Certified bond orders and charges of cyclopentadienone in the Hubbard model

The molecule is C₅H₄O, with the SMILES O=C1C=CC=C1. Its six heavy atoms, numbered in that order, have one π orbital each, and the six bonds are 1–2–3–4–5–6 and 2–6. The Hamiltonian is H = −t Σ hᵢⱼ + Σ εᵢnᵢ + U Σ nᵢ↑nᵢ↓, where hᵢⱼ = Σσ (c†ᵢσ cⱼσ + h.c.) hops along a bond. Here t = 1 and U = 3, so energies are in units of t. The site energy εᵢ is −1 on oxygen 1, and 0 elsewhere.

Consider the lowest state of this finite lattice model with six π electrons and total spin S = Sᶻ = 0, or the equal mixture if there are several. We bound its expectation values of 11 local operators X, such as h₁₂, n₁, n₂↑n₂↓ and S₃·S₄. A bond's order is ⟨hᵢⱼ⟩/2.

Bounds are rounded outwards (lower ones down, upper ones up, after a tiny safety margin that can shift even round values). Ratios and percentages come from the printed numbers.

The Hückel levels are −2.228, −1.360, −0.618, −0.186, 1.618 and 1.775, so six free electrons close a shell below a gap of 0.432. Atom by atom, the frontier orbitals are (0, 0, 0.60, 0.37, −0.37, −0.60) at −0.618 and (0.55, −0.45, −0.32, 0.39, 0.39, −0.32) at −0.186. A Lanczos vector of spin 0 over 400 determinants shows that the lowest singlet has ⟨H⟩ ≤ −5.0165, against −4.2533 for the best determinant found, a correlation energy of 0.7632. So that singlet's ⟨X⟩ lies between the least and greatest values over all moments that obey its ceiling on ⟨H⟩, make ⟨A†B⟩ a positive semidefinite matrix, and have ⟨A†Z⟩ = 0 for Z = Σnᵢ − 6 and the total Sᶻ and S⁺. They are also invariant under spin rotations and the symmetry (3↔6, 4↔5). A and B run over 1, cᵢσ, nᵢ, nᵢ↑nᵢ↓, cᵢ↑cᵢ↓ and the spins Sᵢ and the families below, together with adjoints, spin-rotated images and i ↔ j.

level | added | moments | ⟨H⟩ ≥ | room under the ceiling | room/correlation energy | seconds for all X
1 | nᵢ↓cᵢ↑ on the 6 atoms | 94 | −5.5496 | 0.5331 | 70% | 1.9
2 | Sᶻᵢcⱼ↑ + S⁻ᵢcⱼ↓ on the 6 bonds; Sᶻᵢcₖ↑ + S⁻ᵢcₖ↓ on the 7 pairs i, k two bonds apart | 299 | −5.0952 | 0.0787 | 10% | 6.8
3 | nᵢcⱼ↑ on the 6 bonds; c†ⱼ↓cᵢ↑cᵢ↓ on the 6 bonds; c†c and cc on all 15 pairs (the D, Q and G conditions) | 686 | −5.0450 | 0.0285 | 3.7% | 36
4 | stationarity conditions, ⟨[H, A†B]⟩ = 0, true of any eigenstate, for A and B of the form cᵢ↑ or nᵢ↓cᵢ↑ | 686 | −5.0420 | 0.0255 | 3.3% | 36

Each end of each interval on ⟨X⟩ has its own verified certificate.

X | free electrons | level 1 | level 2 | level 3 | level 4 | symmetry-averaged trial state
h₁₂ | 1.617 | [0.17, 1.87] | [1.01, 1.67] | [1.204, 1.595] | [1.305, 1.496] | 1.452
h₂₃ | 0.688 | [0.25, 1.31] | [0.46, 0.94] | [0.517, 0.800] | [0.585, 0.735] | 0.630
h₃₄ | 1.703 | [0.42, 1.75] | [1.02, 1.59] | [1.205, 1.536] | [1.284, 1.474] | 1.430
h₄₅ | 0.731 | [0.00, 1.78] | [0.37, 1.17] | [0.470, 0.951] | [0.567, 0.859] | 0.666
h₁₂ − h₂₃ | 0.929 | [−0.98, 1.51] | [0.14, 1.15] | [0.444, 1.039] | [0.576, 0.909] | 0.822
n₁ | 1.284 | [0.73, 1.60] | [0.94, 1.27] | [0.996, 1.182] | [1.064, 1.113] | 1.085
n₂ | 0.716 | [0.55, 1.37] | [0.76, 1.07] | [0.812, 0.989] | [0.882, 0.925] | 0.896
n₁↑n₁↓ | 0.412 | [−0.01, 0.60] | [0.05, 0.31] | [0.091, 0.233] | [0.135, 0.180] | 0.157
n₂↑n₂↓ | 0.128 | [−0.01, 0.42] | [0.042, 0.194] | [0.0602, 0.1471] | [0.0921, 0.1170] | 0.0991
S₂·S₃ | −0.044 | [−0.68, 0.68] | [−0.207, −0.009] | [−0.151, −0.036] | [−0.135, −0.043] | −0.076
S₃·S₄ | −0.272 | [−0.70, 0.70] | [−0.54, −0.29] | [−0.511, −0.378] | [−0.483, −0.399] | −0.464

Level 2 proves that bond 1–2 has a higher order than 2–3 and that the interaction lowers ⟨S₃·S₄⟩. Level 3 proves that atom 2 has a positive π charge. Level 4 proves that the interaction lowers ⟨n₂↑n₂↓⟩ and that atom 1 has a negative π charge. Subtracting level 4's intervals of h₁₂ and h₂₃ would give [0.570, 0.911], 1.02 times as wide as bounding the difference itself. Stationarity narrows the intervals by 20% for S₂·S₃ up to 76% for n₂.

A worse trial state raises the ceiling. At level 3 the interval for h₂₃ then grows like this:

ceiling raised by | room | interval | width/√room
0 | 0.0285 | [0.517, 0.800] | 1.7
0.03 | 0.0585 | [0.456, 0.860] | 1.7
0.09 | 0.1185 | [0.372, 0.942] | 1.7
0.4 | 0.4285 | [0.119, 1.167] | 1.6

From the first row to the third, the width goes as the room to the power 0.49, near the ½ expected if the least energy at fixed ⟨X⟩ is quadratic in ⟨X⟩.